Onsager's bound for Cs²⁰⁺

In atomic units and in the continuum, 35 electrons around a fixed charge 55 have H = Σ (pᵢ²/2 − 55/rᵢ) + Σ 1/rᵢⱼ, with 595 pairs. Bound the lowest energy E.

Final and intermediate bounds are rounded outwards (lower ones down, upper ones up), with their coefficients rounded in the safe direction. Gaps and percentages come from the printed numbers.

1. Bare shells. The repulsion is positive and can be dropped. The levels −3025/(2n²), with 2n² places each, fill as 2, 8, 18, 7, so E ≥ −(3025/2)·(2 + 8/4 + 18/9 + 7/16) = −311575/32 ≥ −9737.

2. Screened shells. Let v = δ/(e^(δr) − 1). Lowering the centrifugal 1/r² to v² + δv makes −55v solvable (Eckart), with levels −(55/n − nδ/2)²/2 for all ℓ < n. Once n²δ ≥ 110 a level counts as 0, which is higher. Their filled sum is at least
S = −(55 − δ/2)² − 4(55/2 − δ)² − 9(55/3 − 3δ/2)² = −9075 + 770δ − 49δ²/2, if δ ≥ 55/8, which unbinds n = 4 and leaves 7 of the 35 at zero energy.
A cloud with potential Q(1/r − v) turns p²/2 − 55/r into Q/55 of the screened operator plus 1 − Q/55 of the bare one, and each is filled separately.

3. Onsager's inequality. The kernel (1 − e^(−μr))/r < 1/r is positive definite, and completing its square about a potential u(r)/r with u(0) = 0 gives Σ 1/rᵢⱼ ≥ Σ u(rᵢ)/rᵢ − ½∫(u′² + u″²/μ²)dr − 35μ/2. For u = Q(1 − rv) the integral term is Q²(δ + δ³/(5μ²))(15 − π²)/36, and (15 − π²)/36 < 1/7. The best μ/δ is near (4Q²/1225)^(1/3). Here and below, the rows show the best Q from a scan of integers, and a few others.
Q = 17, μ = 0.98δ: E ≥ (17/55)S − (38/55)·9737 − (289/7 + 289/(35·0.98²) + 35·0.98/2)δ ≥ −9533 + 170.9δ − 7.573δ², at least −8570 for δ = 11.
Q = 26, μ = 1.3δ: E ≥ (26/55)S − (29/55)·9737 − (676/7 + 676/(35·1.3²) + 35·1.3/2)δ ≥ −9425 + 233.2δ − 11.59δ², at least −8252 for δ = 10.
Q = 35, μ = 1.6δ: E ≥ (7/11)S − (4/11)·9737 − (1225/7 + 1225/(35·1.6²) + 35·1.6/2)δ ≥ −9316 + 273.3δ − 15.60δ², at least −8120 for δ = 8.8.
Q = 39, μ = 1.7δ: E ≥ (39/55)S − (16/55)·9737 − (1521/7 + 1521/(35·1.7²) + 35·1.7/2)δ ≥ −9268 + 283.9δ − 17.38δ², at least −8109 for δ = 8.2.

4. A trial state. For this bound, take the filling 1s² 2p⁶ 2s² 3d¹⁰ 3s² 3p⁶ 4f⁷, which needn't be the atom's own. Average over determinants and drop exchange. By Newton's theorem each pair repels by at most ⟨1/r⟩ of its later member, so each subshell sees a point charge Z* and can be hydrogenic. Within a nodeless one there is a further factor 1 − C(4n, 2n)/16ⁿ, at most 5/8 for 1s, 0.73 for 2p, 0.78 for 3d and 0.81 for 4f. Some combination of hydrogenic 2p and 3p is orthogonal to the 2p already chosen, and serves as 3p with energy at most −Z*²/18; likewise for 2s and 3s.
1s²: Z* = 55 − 5/16 = 54.6875, energy −2·54.6875²/2 ≤ −2990
2p⁶: Z* = 55 − 2 − 2.5·0.73 = 51.175, energy −6·51.175²/8 ≤ −1964
2s²: Z* = 55 − 8 − 0.5 = 46.5, energy −2·46.5²/8 ≤ −540
3d¹⁰: Z* = 55 − 10 − 4.5·0.78 = 41.49, energy −10·41.49²/18 ≤ −956
3s²: Z* = 55 − 20 − 0.5 = 34.5, energy −2·34.5²/18 ≤ −132
3p⁶: Z* = 55 − 22 − 2.5 = 30.5, energy −6·30.5²/18 ≤ −310
4f⁷: Z* = 55 − 28 − 3·0.81 = 24.57, energy −7·24.57²/32 ≤ −132
The sum gives E ≤ −7024.

Result: −8109 ≤ E ≤ −7024. Relative to the trial state's total binding, 7024, the gaps are 38.6% (no repulsion) and 15.4% (Onsager). Screening with Q = 39 closes 60.0% of the first gap.

Uncertified slack: at Q = 39 and δ = 8.2 the true one-particle levels are 1s² −1358.6, 2s² −241.9, 2p⁶ −238.1, 3s² −60.2, 3p⁶ −57.0, 3d¹⁰ −50.3, 4s² −19.3, 4p⁵ −17.7. They sum to about −5722, against (39/55)S − (16/55)·9737 ≈ −5959, so step 2 loses 237. A numerical mean field with exchange gives −7388, which is 364 below the trial bound. That leaves 484 of the gap 1085 to Onsager's step and that estimate's own error.

Second case. Onsager's bound for La²²⁺. 35 electrons around a fixed charge 57 have H = Σ (pᵢ²/2 − 57/rᵢ) + Σ 1/rᵢⱼ, with 595 pairs.

1. Bare shells. The levels −3249/(2n²), with 2n² places each, fill as 2, 8, 18, 7, so E ≥ −(3249/2)·(2 + 8/4 + 18/9 + 7/16) = −334647/32 ≥ −10458.

2. Screened shells. Their filled sum is at least
S = −(57 − δ/2)² − 4(57/2 − δ)² − 9(19 − 3δ/2)² = −9747 + 798δ − 49δ²/2, if δ ≥ 57/8, which unbinds n = 4 and leaves 7 of the 35 at zero energy.

3. One kernel for everything. The kernel w = 1/r − v has a positive Fourier transform (Mathieu's inequality), and w(0) = δ/2. So the w-energy of 35 unit charges and a central −Q, self-energies included, isn't negative: Σ 1/rᵢⱼ ≥ QΣ w(rᵢ) − (35 + Q²)δ/4.
Q = 17: E ≥ (17/57)S − (40/57)·10458 − (35/4 + 289/4)δ ≥ −10246 + 157δ − 7.308δ², at least −9404 for δ = 11.
Q = 23: E ≥ (23/57)S − (34/57)·10458 − (35/4 + 529/4)δ ≥ −10172 + 181δ − 9.886δ², at least −9344 for δ = 9.2.
Q = 35: E ≥ (35/57)S − (22/57)·10458 − (35/4 + 1225/4)δ ≥ −10022 + 175δ − 15.05δ², at least −9543 for δ = 7.2.

4. Onsager's inequality. The kernel (1 − e^(−μr))/r < 1/r is positive definite, and completing its square about a potential u(r)/r with u(0) = 0 gives Σ 1/rᵢⱼ ≥ Σ u(rᵢ)/rᵢ − ½∫(u′² + u″²/μ²)dr − 35μ/2. The best μ/δ is near (4Q²/1225)^(1/3).
Q = 17, μ = 0.98δ: E ≥ (17/57)S − (40/57)·10458 − (289/7 + 289/(35·0.98²) + 35·0.98/2)δ ≥ −10246 + 170.9δ − 7.308δ², at least −9248 for δ = 12.
Q = 26, μ = 1.3δ: E ≥ (26/57)S − (31/57)·10458 − (676/7 + 676/(35·1.3²) + 35·1.3/2)δ ≥ −10134 + 233.2δ − 11.18δ², at least −8920 for δ = 10.
Q = 35, μ = 1.6δ: E ≥ (35/57)S − (22/57)·10458 − (1225/7 + 1225/(35·1.6²) + 35·1.6/2)δ ≥ −10022 + 273.3δ − 15.05δ², at least −8782 for δ = 9.1.
Q = 39, μ = 1.7δ: E ≥ (13/19)S − (6/19)·10458 − (1521/7 + 1521/(35·1.7²) + 35·1.7/2)δ ≥ −9972 + 283.9δ − 16.77δ², at least −8771 for δ = 8.5.

5. A trial state.
1s²: Z* = 57 − 5/16 = 56.6875, energy −2·56.6875²/2 ≤ −3213
2p⁶: Z* = 57 − 2 − 2.5·0.73 = 53.175, energy −6·53.175²/8 ≤ −2120
2s²: Z* = 57 − 8 − 0.5 = 48.5, energy −2·48.5²/8 ≤ −588
3d¹⁰: Z* = 57 − 10 − 4.5·0.78 = 43.49, energy −10·43.49²/18 ≤ −1050
3s²: Z* = 57 − 20 − 0.5 = 36.5, energy −2·36.5²/18 ≤ −148
3p⁶: Z* = 57 − 22 − 2.5 = 32.5, energy −6·32.5²/18 ≤ −352
4f⁷: Z* = 57 − 28 − 3·0.81 = 26.57, energy −7·26.57²/32 ≤ −154
The sum gives E ≤ −7625.

Result: −8771 ≤ E ≤ −7625. Relative to the trial state's total binding, 7625, the gaps are 37.2% (no repulsion), 22.5% (Onsager, one kernel) and 15.0% (Onsager). Screening with Q = 39 closes 59.5% of the first gap.

Uncertified slack: at Q = 39 and δ = 8.5 the true one-particle levels are 1s² −1464.9, 2s² −264.9, 2p⁶ −261.0, 3s² −68.5, 3p⁶ −65.3, 3d¹⁰ −58.4, 4s² −23.2, 4p⁵ −21.4. They sum to about −6292, against (13/19)S − (6/19)·10458 ≈ −6542, so step 2 loses 250. A numerical mean field with exchange gives −8012, which is 387 below the trial bound. That leaves 509 of the gap 1146 to Onsager's step and that estimate's own error.